Closing an energy window from both sides: 8 electrons in 7 orbitals of the molecule C=CC(=O)Cl

The molecule C₃H₃ClO (SMILES C=CC(=O)Cl, with its heavy atoms numbered from the left). It lies in the xy plane. Bond lengths in Å: C1–C2 1.33; C3–O 1.19. We keep 8 electrons in 7 localized RHF/6-31G orbitals, and freeze the other 38. Filled in the mean field: 1 = σ(C3–O), 2 = πz(C3–O), 3 = p(O), 4 = πz(C1–C2). Empty: 5 = πz*(C1–C2), 6 = πz*(C3–O), 7 = σ*(C3–O).

H = Σ h_pq E_pq + ½ Σ (pq|rs)(E_pq E_rs − δ_qr E_ps), where E_pq = a_p†a_q + b_p†b_q, and a and b annihilate up and down electrons. Our bounds are for this finite model, defined by these rounded integrals, with h_pq = h_qp, (pq|rs) = (qp|rs) = (rs|pq) and all others zero. Repulsion integrals under 8 were replaced by their mean field. All energies are in millihartree.
h11 = −5173, h22 = −3931, h33 = −4090, h44 = −2236, h55 = −1859, h66 = −3235, h77 = −3333, h13 = 27, h17 = 472, h24 = −114, h25 = −168, h26 = 461, h45 = 168, h46 = −236, h56 = 128
(11|11) = 909, (11|22) = 635, (11|33) = 664, (11|44) = 241, (11|55) = 225, (11|66) = 570, (11|77) = 772, (22|22) = 585, (22|33) = 580, (22|44) = 228, (22|55) = 216, (22|66) = 513, (22|77) = 582, (33|33) = 731, (33|44) = 210, (33|55) = 201, (33|66) = 475, (33|77) = 599, (44|44) = 438, (44|55) = 453, (44|66) = 267, (44|77) = 248, (55|55) = 502, (55|66) = 249, (55|77) = 231, (66|66) = 539, (66|77) = 558, (77|77) = 713
(12|12) = 75, (13|13) = 73, (16|16) = 27, (17|17) = 176, (23|23) = 27, (24|24) = 8, (26|26) = 154, (27|27) = 33, (36|36) = 13, (37|37) = 32, (45|45) = 133, (46|46) = 24, (56|56) = 10, (67|67) = 43
(11|17) = −93, (11|24) = 23, (11|25) = 38, (11|26) = −67, (11|45) = −30, (11|46) = 59, (11|56) = −12, (22|17) = −82, (22|24) = 14, (22|25) = 35, (22|26) = −100, (22|45) = −25, (22|46) = 49, (22|56) = −15, (33|17) = −151, (33|25) = 37, (33|26) = −154, (33|45) = −18, (33|46) = 40, (33|56) = −19, (44|13) = −14, (44|17) = 23, (44|24) = −9, (44|25) = −16, (44|26) = 37, (44|45) = −21, (44|46) = −39, (44|56) = 22, (55|13) = −14, (55|17) = 18, (55|24) = −16, (55|25) = −22, (55|26) = 30, (55|45) = 16, (55|46) = −46, (55|56) = 18, (66|24) = 28, (66|25) = 24, (66|26) = 8, (66|45) = −46, (66|46) = 54, (77|17) = −60, (77|24) = 24, (77|25) = 32, (77|26) = −41, (77|45) = −36, (77|46) = 57, (77|56) = −8
(12|27) = −9, (12|47) = 8, (12|67) = 49, (13|37) = −32, (16|27) = 28, (17|24) = 16, (17|25) = −12, (17|26) = 125, (17|45) = −9, (17|56) = 13, (23|36) = −16, (24|26) = 20, (24|45) = −13, (24|46) = 10, (25|26) = −15, (25|45) = −13, (26|45) = −14, (26|46) = 8, (26|56) = 15, (45|56) = −28

We want a narrow window on the energy E of the lowest singlet. Is the lower bound or the trial state more at fault? The variational 2-RDM (two-electron reduced density matrix) lower bound, or bootstrap, is a semidefinite program. Its unknowns are the one- and two-body moments (expectation values), and it minimizes ⟨H⟩ under conditions that the true state meets. The moments that it finds, the minimizer, need not be those of any state. They can be taken real, and averaged over spin rotations and the changes of orbitals' signs that leave H unchanged. We start with the sum rules ⟨N⟩ = 8, ⟨E_pq N⟩ = 8⟨E_pq⟩ and ⟨S²⟩ = 0, and with ⟨O†O⟩ ≥ 0 for every O that removes two electrons (the P condition), adds two (Q) or moves one (G). At each step we try further conditions, going on to larger ones, up to a limit, if none gains much. We shortlist them by their results, and from that list keep the cheapest that gains at least nine tenths as much as the best. We then try some larger trial states, and take the smallest that would gain more than that condition did. As if full CI were out of reach, we allow at most 416 coefficients.

For orbital 1, say, α1 = a1†a1, β1 = b1†b1, α1′ = 1 − α1, n1 = E11, m1 = 2 − n1, S1 is its spin, and z1, s1 and d1 project on zero, single and double occupation. A configuration lists the number of electrons in each orbital. The upper bound comes from a cheap configuration-interaction (CI) trial state, here CI in the configurations 2222000, 2022020, 2220200, 1122011, 0222002, 2121110 and 2022002, at −18404.333. Its main configurations, with their weights rounded down, are 2222000 94.2%, 2220200 2.8%, 2022020 1.9%, 1122011 0.65%, 0222002 0.23%, 2121110 0.02%. We start from the minimizer's likeliest configuration, and add others, now and later, in order of their gains in perturbation theory. Numbers are computed in floating point unless they are called proved. Proved bounds are rounded outwards. Unproved energies and gains can be off by 1 in their last digit, as we round them so that they add up. Working uses the printed numbers, an expectation value given without working uses the unrounded moments, and a 0 may be a small number rounded.

Step 1. P, Q and G give −18419.568, which leaves a gap of 15.235. We show a few of the moments, rounded, in units of 10⁻⁴. We mostly pick ones that differ a lot from the trial state's, or that a test below depends on.
moment | meaning | trial state | minimizer
d7 | σ*(C3–O) doubly occupied | 25 | 40
m2 | holes in πz(C3–O) | 453 | 771
n6 | electrons in πz*(C3–O) | 448 | 755
m4n5 | holes in πz(C1–C2) times electrons in πz*(C1–C2) | 1152 | 1638
m4n6 | holes in πz(C1–C2) times electrons in πz*(C3–O) | 2 | 368
S6·S7 | spin correlation of πz*(C3–O) and σ*(C3–O) | −25 | −39
E62² | a pair from πz(C3–O) to πz*(C3–O) | −2678 | −3200
Against the trial state, the minimizer changes the terms of H that move no electrons by +31.14. Among the others, it saves most on moving a pair from πz(C3–O) to πz*(C3–O) (−8.04), then a pair from πz(C1–C2) to πz*(C1–C2) (−6.83), then two electrons from σ(C3–O) and πz(C3–O) to πz*(C3–O) and σ*(C3–O) (−5.62).
With K = n5 + n6 + n7 electrons excited, ⟨K(K − 1)⟩/⟨K⟩ would be 1 for double excitations alone. It is 1.00 in the trial state and 1.45 in the minimizer, whose excitations come in larger bunches.

Erdahl's T1 condition is ⟨O†O + OO†⟩ ≥ 0 for any sum O of products of three annihilators. The three-body terms cancel. T2 is like T1, but for products of a creator followed by two annihilators. The negative eigenvalues of the whole T1 matrix, over spin orbitals, add up to −983 in those units, with most weight on products of the orbitals 456 (13%), 245 (8%), 246 (7%) and 127 (7%). Those of T2 add up to −4682, led by 2†45 (4%), 6†45 (4%), 4†45 (4%) and 6†26 (4%).

To find the numbered tests, we scan thousands of simple inequalities at the minimizer, and pick a few that it breaks, favouring short ones with a large estimated gain.

(1) X = α5 + α6 − α4′ takes integer values, so X(X − 1) ≥ 0.
⟨½X(X − 1)⟩ = ⟨α4′ − α4′α5 − α4′α6 + α5α6⟩ = 426 − 412 − 98 + 77 = −7, which is impossible. The trial state gives 0.

(2) W = 3 S1·S7 + 2 S6·S7 vanishes unless σ*(C3–O) has an unpaired electron. If only orbital 1 has one too, W ≥ −9/4, and if only 6 has, W ≥ −3/2. If both have, W is 5/4 in the quartet and −5/4 ± ½√7 in the doublets. So, rounding down, W ≥ −(21/8) s7.
⟨(21/8) s7 + 3 S1·S7 + 2 S6·S7⟩ = (21/8)(65) + 3(−47) + 2(−39) ≈ −48, which is impossible. The trial state gives 3.7.

T2′ extends T2 by letting each of its two squares add its own single annihilators, on any of the same orbitals, to O. Braces limit O to some orbitals. Three sets in braces give the orbitals for each of O's three factors. We can ask that a few orbitals have a positive reduced density matrix, with only the electron numbers and spins that the other orbitals can complete. Its higher moments are new unknowns, shared with any other condition on those orbitals.
A condition's cost is its number of Lagrange multipliers: one for an equation or inequality, and r(r + 1)/2 for each spin block with r rows, which makes 3724 for P, Q and G. Its least eigenvalue is that of its matrix at the current minimizer, in the moments' units, with a row for each distinct product of operators. Its gain is the rise in the bound when we add it and solve again. A density matrix has a row for each allowed state. Higher moments are chosen to make the least eigenvalue as large as possible, even where kept conditions share them.
To search for good orbitals for a type of condition, we estimate the gains of many choices, solve with up to three of the most promising, and list the best. Other candidates may just take the orbitals of a numbered test. In all we solve with 11 conditions, and list 7.
condition | cost | least eigenvalue | gain
(1) alone | 1 | – | 0.098
(2) alone | 1 | – | 0.318
T2′ on {2,7} | 81 | −18 | 0.090
density matrix of {4,5,6} | 105 | −3.3 | 0.972
T1 on {4,6}{5,6}{2,4,5} | 130 | −47 | 1.061
(2) for every choice of orbitals | 210 | – | 0.435
T1 on {2,4,5,6,7} | 875 | −51 | 1.523
We keep T1 on {2,4,5,6,7}, and the gap falls to 13.712.

We can also lower the upper bound. The trial state has 9 coefficients, one for each spin-adapted configuration, and we try some with more.
trial state | coefficients | fall in energy
the same CI with 2122010, 2022110, 2020220, 2121200, 1120211, 1022021, 0022022 and 2221010 added | 18 | 8.265
CISD (up to two electrons moved from 2222000) | 91 | 6.913
multireference CISD (up to two electrons moved from 2222000, 2220200 or 2022020) | 202 | 11.164
CI with at most two singly occupied orbitals | 245 | −5.941
We move to the same CI with 2122010, 2022110, 2020220, 2121200, 1120211, 1022021, 0022022 and 2221010 added, at −18412.598, and the gap falls to 5.447.

Step 2.
moment | meaning | trial state | minimizer
d7 | σ*(C3–O) doubly occupied | 27 | 37
m4 | holes in πz(C1–C2) | 723 | 836
n5 | electrons in πz*(C1–C2) | 741 | 869
S1·S6 | spin correlation of σ(C3–O) and πz*(C3–O) | 17 | 25
E65 | an electron from πz*(C1–C2) to πz*(C3–O) | −88 | −226
⟨K(K − 1)⟩/⟨K⟩ is 1.23, against 1.04 in the trial state.

The negative eigenvalues of T1 add up to −344, led by 167 (13%), 147 (12%), 127 (9%) and 267 (5%). Those of T2 add up to −1735, led by 7†17 (3%), 7†27 (3%), 7†67 (3%) and 6†17 (3%).

(3) The spin of πz*(C3–O) can couple to σ(C3–O) only while that holds one electron, and S1·S6 is −¾ in a singlet and ¼ in a triplet. So S1·S6 ≤ ¼ s1.
⟨¼ s1 − S1·S6⟩ = ¼(74) − 25 = −6.5, which is impossible. The trial state gives 1.4. Mixing in 6.5/7.9 ≈ 82% of the trial state would repair it, so alone it can close at most that much of the gap.

(4) W = 3 S1·S7 − 5 S2·S7 vanishes unless σ*(C3–O) has an unpaired electron. If only orbital 1 has one too, W ≥ −9/4, and if only 2 has, W ≥ −5/4. If both have, W is −½ in the quartet and −3 or 4 in the doublets. So W ≥ −3 s7.
⟨3 s7 + 3 S1·S7 − 5 S2·S7⟩ = 3(66) + 3(−46) − 5(21) = −45, which is impossible. The trial state gives 3.5.

Three-positivity is ⟨O†O⟩ ≥ 0 for every O with terms of degree one and three, with the three-body moments as new unknowns.
We solve with 16 conditions, and list 9.
condition | cost | least eigenvalue | gain
(3) alone | 1 | – | 0.038
density matrix of {1,6} | 15 | −2.9 | 0.038
T2 on {1,3} | 39 | −1.2 | 0.001
density matrix of {1,2,7} | 105 | −0.68 | 0.492
T1 on {4,6}{5,6}{2,4,5} | 130 | 0 | 0.000
(4) for every choice of orbitals | 210 | – | 0.170
T2′ on {1,2,7} | 606 | −8.0 | 0.369
density matrix of {1,2,6,7} | 902 | −0.42 | 1.290
three-positivity on {1,6,7} | 1094 | −5.6 | 0.533
The last addition has cut the gain of T1 on {4,6}{5,6}{2,4,5} from 1.061 to 0.000. We keep the density matrix of {1,2,6,7}, and the gap falls to 4.157.

trial state | coefficients | fall in energy
the same CI with 2202002 and 0220202 added | 20 | 0.703
CI with no singly occupied orbital (DOCI) | 35 | −20.715
CI with a fixed number of electrons in each group of orbitals (2 in {1,7}, 2 in {2,6}, 2 in {3}, 2 in {4,5}) | 37 | −3.178
CISDT (up to three electrons moved from 2222000) | 255 | −0.420
The condition gained more, so the trial state stays.

Step 3. The unit is now 10⁻⁵.
moment | meaning | trial state | minimizer
z3 | p(O) empty | 0 | 66
m4n7 | holes in πz(C1–C2) times electrons in σ*(C3–O) | 50 | 986
n5n7 | electrons in πz*(C1–C2) times electrons in σ*(C3–O) | 50 | 1035
S1·S3 | spin correlation of σ(C3–O) and p(O) | 0 | 19
E54² | a pair from πz(C1–C2) to πz*(C1–C2) | −36376 | −38154
Against the trial state, the minimizer changes the terms of H that move no electrons by +9.11. Among the others, it saves most on moving a pair from πz(C1–C2) to πz*(C1–C2) (−2.36), then an electron from πz*(C1–C2) to πz*(C3–O) (−1.79), then two electrons from σ(C3–O) and πz(C3–O) to πz*(C3–O) and σ*(C3–O) (−1.56).
⟨K(K − 1)⟩/⟨K⟩ is 1.22, against 1.04 in the trial state.

The negative eigenvalues of T1 add up to −1276, led by 345 (11%), 167 (10%), 147 (8%) and 267 (7%). Those of T2 add up to −8177, led by 5†45 (3%), 6†26 (3%), 2†26 (3%) and 7†45 (2%).

(5) The spin of σ(C3–O) can couple to p(O) only while that holds one electron. So S1·S3 ≤ ¼ s3.
⟨¼ s3 − S1·S3⟩ = ¼(13) − 19 = −15.75, which is impossible. The trial state gives 0.

We solve with 26 conditions, and list 9. From a long list like this one we also drop some at random, but never the best of all.
condition | cost | least eigenvalue | gain
(5) alone | 1 | – | 0.011
density matrix of {1,3} | 15 | −7.7 | 0.012
T2′ on {1,3} | 81 | −19 | 0.009
T1 on {2,3,4,5,6} | 875 | −32 | 0.049
three-positivity on {1,6,7} | 1094 | 0.56 | 0.000
density matrices of {1,3,6,7} and {2,4,5,6} | 1804 | −1.7 | 0.386
T2 on {2,4,5,6,7}†{1,7}{1,2,4,6,7} | 3870 | −65 | 0.134
all of T1 | 6958 | −105 | 0.281
T2 on {1,2,4,6,7}†{2,4,6,7}{1,2,4,6,7} | 8535 | −79 | 0.185
We keep the density matrices of {1,3,6,7} and {2,4,5,6}, and the gap falls to 3.771.

trial state | coefficients | fall in energy
the same CI with 2202002 and 0220202 added | 20 | 0.703
the same CI with 2202002, 0220202, 2221100 and 2220110 added | 22 | 1.360
the same CI with 2202002, 0220202, 2221100, 2220110, 1122101, 2021210, 2120210 and 2220020 added | 27 | 2.164
multireference CISD (up to two electrons moved from 2222000, 2220200 or 2022020) | 202 | 2.899
We move to the same CI with 2202002 and 0220202 added, at −18413.301, and the gap falls to 3.068.

Step 4.
moment | meaning | trial state | minimizer
m4n5 | holes in πz(C1–C2) times electrons in πz*(C1–C2) | 14492 | 15857
m4n6 | holes in πz(C1–C2) times electrons in πz*(C3–O) | 530 | 904
m4n7 | holes in πz(C1–C2) times electrons in σ*(C3–O) | 82 | 853
n5n7 | electrons in πz*(C1–C2) times electrons in σ*(C3–O) | 82 | 909
E54² | a pair from πz(C1–C2) to πz*(C1–C2) | −36796 | −38037

The negative eigenvalues of T1 add up to −1459, led by 247 (10%), 167 (9%), 457 (9%) and 245 (8%). Those of T2 add up to −7702, led by 4†35 (3%), 7†45 (3%), 5†27 (3%) and 5†45 (3%).

(6) X = β3′ + α5 + α6 − α3′ − α4′ takes integer values, so X(X − 1) ≥ 0.
⟨½X(X − 1)⟩ = ⟨α3′ + α4′ − α3′β3′ + α3′α4′ − β3′α4′ − α3′α5 + β3′α5 − α3′α6 + β3′α6 − α4′α5 − α4′α6 + α5α6⟩ = −3, which is impossible. The trial state gives 0.

We solve with 13 conditions, and list 9.
condition | cost | least eigenvalue | gain
(6) alone | 1 | – | 0.006
density matrix of {2,3,4,5} | 902 | −0.83 | 0.033
density matrix of {3,4,5,6} | 902 | −0.28 | 0.032
T2′ on {2,3,4,5} | 2928 | −17 | 0.006
three-positivity on {2,3,4,5} | 5732 | −15 | 0.018
all of T1 | 6958 | −113 | 0.106
T2 on {1,2,4,6,7} | 9150 | −75 | 0.051
T2 on {1,2,4,5,6,7}†{2,4,6}{1,2,4,5,6,7} | 15831 | −104 | 0.222
T2′ on {1,2,4,5,6,7} | 30201 | −292 | 0.524
We keep T2′ on {1,2,4,5,6,7}, and the gap falls to 2.544.

trial state | coefficients | fall in energy
the same CI with 2221100 and 2220110 added | 22 | 0.657
the same CI with 2221100, 2220110, 1122101 and 2021210 added | 25 | 1.098
the same CI with 2221100, 2220110, 1122101, 2021210, 2120210, 2220020, 0222020 and 2202020 added | 29 | 1.689
multireference CISD (up to two electrons moved from 2222000 or 2220200) | 148 | 0.994
We move to the same CI with 2221100 and 2220110 added, at −18413.958, and the gap falls to 1.887.

Step 5. The unit is now 10⁻⁴.
moment | meaning | trial state | minimizer
m2 | holes in πz(C3–O) | 679 | 707
m4 | holes in πz(C1–C2) | 789 | 825
n5 | electrons in πz*(C1–C2) | 802 | 844
E62 | an electron from πz(C3–O) to πz*(C3–O) | 610 | 683
E54² | a pair from πz(C1–C2) to πz*(C1–C2) | −3759 | −3812
Against the trial state, the minimizer changes the terms of H that move no electrons by +4.09. Among the others, it saves most on moving a pair from πz(C1–C2) to πz*(C1–C2) (−0.71), then an electron from πz(C3–O) to πz*(C3–O) (−0.66), then an electron from πz*(C1–C2) to πz*(C3–O) (−0.63).

The negative eigenvalues of T1 add up to −6, led by 245 (25%), 367 (14%), 357 (12%) and 177 (11%). Those of T2 add up to −54, led by 3†34 (9%), 3†23 (7%), 2†37 (7%) and 3†12 (5%).

We solve with 5 conditions, and list 4.
condition | cost | least eigenvalue | gain
density matrix of {1,3,4,6} | 902 | −0.01 | 0.000
all of T1 | 6958 | −1.5 | 0.008
T2 on {1,2,4,5,6,7}†{2,4,6}{1,2,4,5,6,7} | 15831 | 0 | 0.000
three-positivity on {1,3,4,5,6} | 21330 | −0.45 | 0.007
We keep all of T1, and the gap falls to 1.879.

trial state | coefficients | fall in energy
the same CI with 1122101 and 2021210 added | 25 | 0.441
the same CI with 1122101, 2021210, 2220020 and 2120210 added | 27 | 0.804
the same CI with 1122101, 2021210, 2220020, 2120210, 0222020, 2021120, 2202020 and 1121201 added | 32 | 1.196
multireference CISD (up to two electrons moved from 2222000 or 2220200) | 148 | 0.337
We move to the same CI with 1122101 and 2021210 added, at −18414.399, and the gap falls to 1.438.

We stop here, as the conditions' gains have become small next to their total so far.

These five additions cost 40740. Leaving out each addition in turn would lose 0.000, 0.006, 0.017, 0.426 and 0.008. So T1 on {2,4,5,6,7} could now be dropped. For comparison, with the last trial state, P, Q and G would leave 2.440 with all of T1 at a cost of 6958, or 1.385 with all of T2′ at a cost of 74781.

For the conditions that we kept, the Lagrange multipliers write H as a constant plus terms with nonnegative expectation values (a sum-of-squares certificate, too long to print). Rounding them and the trial state, checking in exact arithmetic and rounding the result outwards proves −18415.837 ≤ E ≤ −18414.399.
Evaluating the certificate in the trial state shows where the remaining gap is, rounded so as to add up: 0.018 in P, 0.056 in Q, 0.108 in G, 0.031 in the density matrix of {1,2,6,7}, 0.194 in the density matrices of {1,3,6,7} and {2,4,5,6}, 0.949 in T2′ on {1,2,4,5,6,7} and 0.082 in all of T1. The other condition has under 0.001. Full CI, which is affordable here, gives −18415.721, so 1.322 of the gap is the trial state's own error.